Is there a complete gap above band 4 of a simple cubic lattice with space group P4₂32?

An atom in the infinite continuum has H = −∇² + V with

V = −5 sin x sin y sin z − (cos 2x cos y − cos 2x cos z + cyclic).

Lengths are in units of a/2π and energies of (2πħ/a)²/2m, for a cube of side a. Reciprocal vectors G = (h, j, l) have integer entries, and |G|² = h² + j² + l². Bound Δ = min E₅(k) − max E₄(k), over the whole Brillouin zone of the primitive cell. “+ cyclic” adds the two images, under x → y → z → x, of all the terms before it in its sum.

Bounds are rounded outwards (lower ones down, upper ones up), and squared distances are rounded up. Percentages and bounds on Δ come from the printed numbers, unless marked “before rounding” or “by slope”.

Term by term V ≥ −(5×1 + 1×6) = −11, and subdividing the cell proves V ≥ v = −5.01. Treated as separate oscillators (uncertified), the wells give Δ ≈ 1.3.

well at (in units of π) | per primitive cell | V | curvatures κ | quanta √(2κ) | lowest level
(1/2, 1/2, 1/2) | 4 | −5.00 | 5.00, 5.00, 5.00 | 3.16, 3.16, 3.16 | −0.26
(0, 1/2, 1) | 6 | −4.00 | 1.00, 8.00, 11.0 | 1.41, 4.00, 4.69 | 1.05

Symmetry and time reversal leave 1/48 of the zone, a tetrahedron with corners Γ = (0, 0, 0), X = (1/2, 0, 0), M = (1/2, 1/2, 0) and R = (1/2, 1/2, 1/2), where |k|² ≤ 3/4. Plane waves up to a cutoff give upper bounds. On the rest H(k) ≥ d(G) = (|G| − |k|max)² − 5.01. If every d exceeds 0.3, subtracting Σ V|G⟩⟨G|V/(d − 0.3) over them (Schur) gives a lower matrix, whose levels below 0.3 are lower bounds at every k. Where a coarse search puts the edges, the two matrices give:

G² up to | waves | least d | E₄ at X | E₅ at Γ
3 | 27 | (√4 − 0.866)² − 5.01 ≈ −3.7 | ≤ −0.166, no lower bound | ≤ 0.710, no lower bound
6 | 81 | (√8 − 0.866)² − 5.01 ≈ −1.2 | ≤ −0.754, no lower bound | ≤ 0.149, no lower bound
10 | 147 | (√11 − 0.866)² − 5.01 ≈ 1.0 | [−1.172, −0.837] | [−0.802, 0.049]
16 | 257 | (√17 − 0.866)² − 5.01 ≈ 5.6 | [−0.891, −0.871] | [−0.008, 0.030]
22 | 461 | (√24 − 0.866)² − 5.01 ≈ 11.3 | [−0.87868, −0.87783] | [0.0169, 0.0180]

With 461 waves, the symmetry points and corners show that Δ ≤ 0.018 + 0.879 = 0.897:

k | levels for V = 0 | lower bands, roughly | E₄ | E₅
Γ | 0, 1 (×6) | −1.26, −0.94, −0.94 | [−0.942, −0.940] | [0.016, 0.018]
X | 1/4 (×2), 5/4 (×8) | −1.12, −1.12, −0.99 | [−0.879, −0.877] | [0.114, 0.118]
M | 1/2 (×4), 3/2 (×8) | −1.09, −1.02, −1.02 | [−1.017, −1.015] | [0.215, 0.219]
R | 3/4 (×8) | −1.05, −1.05, −1.05 | [−0.969, −0.966] | [0.079, 0.083]

In between, use that H(k) − |k|² is affine in k. Cut the domain into eight cells and freeze the four lowest states of each centre. Their top Ritz value is at least E₄ and convex in k, so the corners prove E₄ ≤ −0.794:

corners (worst 6 cells) | top Ritz value there
(1/4, 1/4, 1/4), X, (1/2, 1/4, 0), (1/2, 1/4, 1/4) | −0.891, −0.794, −0.885, −0.919
(1/4, 0, 0), X, (1/4, 1/4, 0), (1/4, 1/4, 1/4) | −0.860, −0.800, −0.894, −0.886
(1/4, 1/4, 0), X, (1/2, 1/4, 0), (3/8, 1/8, 1/8) | −0.887, −0.823, −0.895, −0.887
Γ, (1/4, 0, 0), (1/4, 1/4, 0), (1/4, 1/4, 1/4) | −0.854, −0.862, −0.886, −0.880
(1/4, 1/4, 1/4), (1/2, 1/4, 1/4), M, R | −0.890, −0.924, −0.894, −0.866
(1/4, 1/4, 0), (1/2, 1/4, 0), M, (1/4, 1/4, 1/4) | −0.889, −0.895, −0.934, −0.870

For E₅, cut the domain afresh, and in each cell add to the lower matrix a large multiple of the projector on the centre's four lowest states. That has rank four, so the least eigenvalue μ is still at most E₅. For any point c, μ − |k − c|² is concave in k, so its least value at the corners bounds the whole cell. With rounded entries this gives E₅ ≥ −0.017:

corners (worst 6 cells) | μ there | c | squared distance to c | least difference
(1/4, 1/4, 1/4), X, M, (1/2, 1/4, 1/4) | 0.034, 0.029, 0.159, 0.074 | (0.38, 0.12, 0.12) | 0.051, 0.044, 0.174, 0.049 | −0.017
(1/4, 1/4, 0), X, M, (1/4, 1/4, 1/4) | 0.091, 0.038, 0.152, 0.029 | (0.37, 0.14, 0.13) | 0.044, 0.054, 0.164, 0.041 | −0.016
(1/4, 1/4, 1/4), (1/2, 1/4, 1/4), (1/2, 1/2, 1/4), R | 0.064, 0.081, 0.088, 0.014 | (0.41, 0.41, 0.41) | 0.077, 0.060, 0.042, 0.025 | −0.013
Γ, (1/4, 0, 0), (1/8, 1/8, 0), (1/8, 1/8, 1/8) | −0.005, 0.045, 0.036, 0.038 | (0.02, 0, 0) | 0.001, 0.053, 0.027, 0.043 | −0.008
(1/4, 0, 0), X, (1/4, 1/4, 0), (1/4, 1/4, 1/4) | 0.031, 0.084, 0.087, 0.045 | (0.27, 0.11, 0.11) | 0.025, 0.078, 0.033, 0.040 | 0.005
(1/8, 1/8, 1/8), (1/4, 0, 0), (1/4, 1/4, 0), (1/4, 1/4, 1/4) | 0.038, 0.018, 0.083, 0.063 | (0.25, 0.08, 0.08) | 0.020, 0.013, 0.036, 0.058 | 0.005

Conversely, E₄ ≥ −0.87868 at X and E₅ ≤ 0.0180 at Γ, so Δ ≤ 0.89668. The slack is the distance to that, as a share of its size. Now bisect the worst cell repeatedly, each half keeping its parent's bound if that is better. Here the corner values and distances aren't rounded. For comparison, the last column uses only that √(E + 5.01) has slope at most 1 in k, with at least as many cells.

cells | max E₄ ≤ | min E₅ ≥ | Δ ≥ | slack | time | Δ ≥, by slope
1 + 1 | −0.635 | −0.301 | 0.334 | 63% | 0.98 s | −2.971
8 + 8 | −0.794 | −0.015 | 0.779 | 13% | 8.8 s | −1.046
40 + 40 | −0.8729 | 0.0169 | 0.8898 | 0.77% | 40 s | −0.233
200 + 40 | −0.8778 | 0.0169 | 0.8947 | 0.22% | 67 s | 0.249

So 0.8947 ≤ Δ ≤ 0.89668, and the gap is complete. Before rounding, the cutoff's uncertainty in the two levels behind the upper bound makes up nearly all of this interval. Discarding the cells whose bounds rule them out puts the minimum within 0.13 of Γ, up to symmetry. The oscillator estimate is about 1.4 to 1.5 times the gap.

The same proof at other depths gives:

V scaled by | max E₄ | min E₅ | Δ
0.25 | [0.901, 0.902] | [0.815, 0.816] | [−0.087, −0.085]
0.5 | [0.399, 0.402] | [0.705, 0.710] | [0.303, 0.311]
0.75 | [−0.204, −0.202] | [0.413, 0.414] | [0.615, 0.618]
1 | [−0.87868, −0.8778] | [0.0169, 0.0180] | [0.8947, 0.89668]

The gap opens between 0.25 and 0.5 times this depth.